Handy–Bessis bounds for the potential 2/r³ − 3/r (three dimensions, ℓ = 0)

A particle in three dimensions has H = ½p² + V(r), with V = 2/r³ − 3/r and ħ = m = 1. Its angular momentum is ℓ = 0. The continuous spectrum starts at 0. Bound the lowest level of this sector, E₀.

Bounds, including derived ones, are rounded outwards (lower ones down, upper ones up). Widths and widening factors come from the printed numbers.

The reduced radial function u obeys −0.5u″ + Uu = Eu, with U = V, and vanishes at the origin faster than any power. The lowest state has no node, so μₜ = ∫rᵗu dr are the moments of a positive measure. For a test function h, (H − E)h = R with
  R = −0.5h″ + (−3r⁻¹ + 2r⁻³ − E)h.
At E = E₀, ∫Ru dr = 0. Taking h = rᵗ for any integer t gives
  −Eμₜ − 3μₜ₋₁ − 0.5t(t − 1)μₜ₋₂ + 2μₜ₋₃ = 0
With μ₀ = 1, in terms of E, μ₁ and μ₋₁,
  μ₋₃ = 0.5E + 1.5μ₋₁
  μ₋₄ = 2.25 + 0.25E + 0.75Eμ₁ + 0.75μ₋₁ + 0.5Eμ₋₁
  μ₋₂ = 1.5 + 0.5Eμ₁
  μ₋₅ = 3.375 + 1.875E + 1.125Eμ₁ + 0.25E²μ₁ + 3.375μ₋₁ + 0.75Eμ₋₁

Their Hankel matrix must be positive, also when weighted by r. Where that fails, some h has R > 0, which the integral above forbids at E₀. At E = −1.1,
  h = r³ − 10r² + 28r − 3 − 5r⁻¹ + 2r⁻²
  h″ = 6r − 20 − 10r⁻³ + 12r⁻⁴
  R = 1.1r³ − 14r² + 57.8r − 75.3 − 16.5r⁻¹ + 73.2r⁻² − 7r⁻³ − 16r⁻⁴ + 4r⁻⁵
R is positive for r > 0, with minimum 0.36 at r ≈ 1.59. As h > 0 too, the local energy E + R/h exceeds E, and E₀ > −1.1 (Barta).
At E = −0.6,
  h = r⁴ − 24r³ + 207r² − 700r + 676 − 230r⁻¹ + 30r⁻² + 2r⁻³
  h″ = 12r² − 144r + 414 − 460r⁻³ + 180r⁻⁴ + 24r⁻⁵
  R = 0.6r⁴ − 17.4r³ + 190.2r² − 967r + 2250.6 − 1752r⁻¹ − 692r⁻² + 1493.2r⁻³ − 556r⁻⁴ + 48r⁻⁵ + 4r⁻⁶
R is positive for r > 0, with minimum 2.0 at r ≈ 1.02. Here h changes sign at r ≈ 0.799 and 5.96. Kept only where h < 0, so that hR < 0, the test function is a trial state of energy below E, so E₀ < −0.6.
The table has the best bounds found as more moments are used, each with an exactly checked h. Diagonalization guides the search for E. The interval's width is relative to the first excitation energy in this sector, E₁ − E₀ ≈ 0.428.

moments | matrix size | E₀ | width | seconds
r⁻³ to r | 3 | ≥ −1.42 | — | 0.02
r⁻⁴ to r² | 4 | ≥ −1.42 | — | 0.02
r⁻⁵ to r³ | 5 | ≥ −1.03 | — | 0.03
r⁻⁶ to r⁴ | 6 | [−1.02, −0.67] | 0.82 | 0.06
r⁻⁷ to r⁵ | 7 | [−0.92, −0.71] | 0.49 | 0.07
r⁻⁸ to r⁶ | 8 | [−0.892, −0.77] | 0.29 | 0.08
r⁻⁹ to r⁷ | 9 | [−0.887, −0.810] | 0.18 | 0.09
r⁻¹¹ to r⁹ | 11 | [−0.869, −0.835] | 0.079 | 0.1
r⁻¹³ to r¹¹ | 13 | [−0.854, −0.8454] | 0.020 | 0.2
r⁻¹⁵ to r¹³ | 15 | [−0.8490, −0.84766] | 0.0031 | 0.3
r⁻¹⁷ to r¹⁵ | 17 | [−0.84819, −0.84790] | 6.8×10⁻⁴ | 0.4
r⁻²¹ to r¹⁹ | 21 | [−0.848078, −0.84798] | 2.3×10⁻⁴ | 0.7

With moments from r⁻¹³ to r¹¹: leaving out the matrix weighted by r widens the interval to [−0.878, −0.814], by a factor of 7.4.

Let E* be the lowest level for ℓ = 1. With test functions h,
  R = −0.5h″ + (−3r⁻¹ + r⁻² + 2r⁻³ − E)h
  −Eμₜ − 3μₜ₋₁ − 0.5(t + 1)(t − 2)μₜ₋₂ + 2μₜ₋₃ = 0
  μ₋₃ = −0.75 + 0.5E − 0.25Eμ₁ + 1.75μ₋₁
  μ₋₄ = 2.25 + 0.75Eμ₁ − 0.75μ₋₁ + 0.5Eμ₋₁
  μ₋₂ = 1.5 + 0.5Eμ₁ − 0.5μ₋₁
At E = −0.8,
  h = r³ − 12r² + 42r − 15 − 4r⁻¹ + 4r⁻²
  h″ = 6r − 24 − 8r⁻³ + 24r⁻⁴
  R = 0.8r³ − 12.6r² + 67.6r − 136 + 59.8r⁻¹ + 84.2r⁻² − 42r⁻³ − 16r⁻⁴ + 8r⁻⁵
R is positive for r > 0, with minimum 0.15 at r ≈ 2.00. Also h > 0, so E* > −0.8.
At E = −0.46,
  h = r⁴ − 30r³ + 325r² − 1390r + 1690 − 680r⁻¹ + 100r⁻² + 10r⁻³
  h″ = 12r² − 180r + 650 − 1360r⁻³ + 600r⁻⁴ + 120r⁻⁵
  R = 0.46r⁴ − 16.8r³ + 234.5r² − 1552.4r + 4887.4 − 6122.8r⁻¹ + 996r⁻² + 3084.6r⁻³ − 1590r⁻⁴ + 150r⁻⁵ + 20r⁻⁶
R is positive for r > 0, with minimum 1.3 at r ≈ 1.31. Here h changes sign at r ≈ 1.07 and 7.80, so E* < −0.46.
Moments from r⁻²¹ to r¹⁹ put E* in [−0.646035, −0.64594], and E* − E₀ in [0.201945, 0.202138].